The order of the low levels of Li₂⁴⁺ beside a charge −1/2 (line, R = 1.25 bohr)

Two electrons move in the continuum around fixed point charges: Li(1), X and Li(2) lie on a line in that order, with spacing R, where R = 1.25. In atomic units Ĥ = h₁ + h₂ + 1/r₁₂, with h = −∇²/2 − 3/r_Li(1) + (1/2)/r_X − 3/r_Li(2). Energies omit the Coulomb energy among the centres, −2·(3/2)/1.25 + 9/2.5 = 1.2. The point group is D∞h, of whose rotations about the z axis only multiples of 45° are used to sort the states. Levels are numbered 1¹Σg⁺, 2¹Σg⁺, … in each sector. How much of their order can be proved?

Bounds are rounded outwards (lower ones down, upper ones up). Gaps come from the printed numbers.

The states of h below −0.89 are counted by the eigenvalues above 1 of its Birman–Schwinger kernel. Expanding that in 1950 Sturmians, with a bound on the rest, shows that eigenvalue number 24 is at most 0.958, so there are only 23: 5×σg + 4×σu + 3×πu + 2×πg + δg + δu. Gaussian orbitals |i⟩ approximate those, and 2×σu + πu + 2×σg + πg more allow for correlation. Bounds on their residuals prove h ≥ Σ eᵢ|i⟩⟨i| − 0.89(1 − P), where P projects on all 31. These are the main ones used below, with their radius about the centre of |charge|, their mean inverse distance from each kind of centre (which shows where they sit) and their e:

orbital | √⟨r²⟩ | ⟨1/r_Li(1)⟩ | ⟨1/r_X⟩ | e
1σg | 1.36 | 1.68 | 0.81 | −5.324
1σu | 1.38 | 1.71 | 0.79 | −5.282
2σg | 1.50 | 0.73 | 0.95 | −2.214
1πu | 1.89 | 0.59 | 0.65 | −2.076
3σg | 2.6 | 0.54 | 0.50 | −1.793
1πg | 2.2 | 0.59 | 0.54 | −1.719

Without repulsion a configuration has its bare energy, the sum of its e. A state with an electron outside P is only known to lie above −5.324 − 0.89 = −6.214, a ceiling on every bound from these orbitals. Bazley's projection restores part of the repulsion: by Cauchy–Schwarz, 1/r₁₂ is at least the operator that is (Q r₁₂ Q)⁻¹ on a set Q of configurations and 0 elsewhere, so that replacement lowers every level. Here Q holds all 961 products, and the true Ĥ in the same space gives upper bounds (26 s). Each gap is relative to the level's distance below the one-electron ion at −5.323.

level | leading configuration (uncertified) | its bare energy | lower | upper | gap
1¹Σg⁺ | (1σg)² 53% | −5.324 − 5.324 = −10.648 | −10.207 | −10.203 | 0.082%
1³Σu⁺ | 1σg 1σu over 99% | −5.324 − 5.282 = −10.606 | −10.206 | −10.202 | 0.082%
1¹Σu⁺ | 1σg 1σu 96% | −5.324 − 5.282 = −10.606 | −9.039 | −8.874 | 4.6%
2¹Σg⁺ | (1σu)² 51% | −5.282 − 5.282 = −10.564 | −9.036 | −8.872 | 4.6%
1³Σg⁺ | 1σg 2σg 95% | −5.324 − 2.214 = −7.538 | −6.974 | −6.960 | 0.86%
2³Σu⁺ | 1σu 2σg 94% | −5.282 − 2.214 = −7.496 | −6.934 | −6.920 | 0.88%
1³Πu | 1σg 1πu 88% | −5.324 − 2.076 = −7.400 | −6.933 | −6.922 | 0.69%
3¹Σg⁺ | 1σg 2σg 85% | −5.324 − 2.214 = −7.538 | −6.918 | −6.881 | 2.4%
1¹Πu | 1σg 1πu 84% | −5.324 − 2.076 = −7.400 | −6.917 | −6.903 | 0.89%
1¹Πg | 1σu 1πu 80% | −5.282 − 2.076 = −7.358 | −6.896 | −6.885 | 0.70%
1³Πg | 1σu 1πu 84% | −5.282 − 2.076 = −7.358 | −6.895 | −6.884 | 0.70%
2¹Σu⁺ | 1σu 2σg 84% | −5.282 − 2.214 = −7.496 | −6.882 | −6.849 | 2.2%
2³Σg⁺ | 1σg 3σg 62% | −5.324 − 1.793 = −7.117 | −6.784 | −6.777 | 0.48%
3¹Σu⁺ | 1σu 3σg 47% | −5.282 − 1.793 = −7.075 | −6.773 | −6.764 | 0.62%
4¹Σg⁺ | 1σg 3σg 56% | −5.324 − 1.793 = −7.117 | −6.772 | −6.761 | 0.76%
3³Σu⁺ | 1σu 3σg 48% | −5.282 − 1.793 = −7.075 | −6.768 | −6.761 | 0.49%
2³Πg | 1σg 1πg 79% | −5.324 − 1.719 = −7.043 | −6.506 | −6.485 | 1.8%

The same calculation puts every other level at −6.482 or above, so exactly 7·1 + 2·2 + 5·3 + 3·6 = 44 states lie lower, counting each level's spin and spatial degeneracy. The proved order is {1¹Σg⁺, 1³Σu⁺} < {1¹Σu⁺, 2¹Σg⁺} < 1³Σg⁺ < {2³Σu⁺, 1³Πu} < {3¹Σg⁺, 1¹Πu, 1¹Πg, 1³Πg, 2¹Σu⁺} < 2³Σg⁺ < {3¹Σu⁺, 4¹Σg⁺, 3³Σu⁺} < 2³Πg, with chains of overlapping enclosures in braces. Within braces, 1¹Πu lies below 1¹Πg and 1³Πg; 1¹Πg and 1³Πg lie below 2¹Σu⁺. Repulsion puts 1³Πg below 2¹Σu⁺, although 1σu 1πu starts 0.138 above 1σu 2σg.

Separate Temple–Lehmann bounds with correlated Gaussians narrow 1¹Σg⁺ to [−10.2037811, −10.2037708], 1³Σu⁺ to [−10.20223701, −10.20223434] and 1¹Σu⁺ to [−8.8887617, −8.8887403]. That sharpens the order to 1¹Σg⁺ < 1³Σu⁺ < {2¹Σg⁺, 1¹Σu⁺} < 1³Σg⁺ < {2³Σu⁺, 1³Πu} < {3¹Σg⁺, 1¹Πu, 1¹Πg, 1³Πg, 2¹Σu⁺} < 2³Σg⁺ < {3¹Σu⁺, 4¹Σg⁺, 3³Σu⁺} < 2³Πg. Within braces, 1¹Πu lies below 1¹Πg and 1³Πg; 1¹Πg and 1³Πg lie below 2¹Σu⁺.

Where one configuration makes up at least half of both a triplet and a singlet of the same symmetry, the best of these enclosures test Hund's rule. The means are those of the pure configuration in each spin:

configuration | levels | ⟨r₁₂⟩ | ⟨1/r₁₂⟩ | singlet − triplet | lower level
1σg 1σu | 1³Σu⁺, 1¹Σu⁺ | 2.57, 0.731 | 0.403, 1.87 | [1.31347264, 1.31349671] | triplet
1σg 2σg | 1³Σg⁺, 3¹Σg⁺ | 1.91, 1.86 | 0.613, 0.727 | [0.042, 0.093] | triplet
1σu 2σg | 2³Σu⁺, 2¹Σu⁺ | 1.93, 1.85 | 0.613, 0.718 | [0.038, 0.085] | triplet
1σg 1πu | 1³Πu, 1¹Πu | 2.20, 2.12 | 0.549, 0.609 | [0.005, 0.030] | triplet
1σu 1πu | 1³Πg, 1¹Πg | 2.18, 2.15 | 0.554, 0.601 | [−0.012, 0.010] | undecided
1σg 3σg | 2³Σg⁺, 4¹Σg⁺ | 2.71, 2.67 | 0.472, 0.539 | [0.005, 0.023] | triplet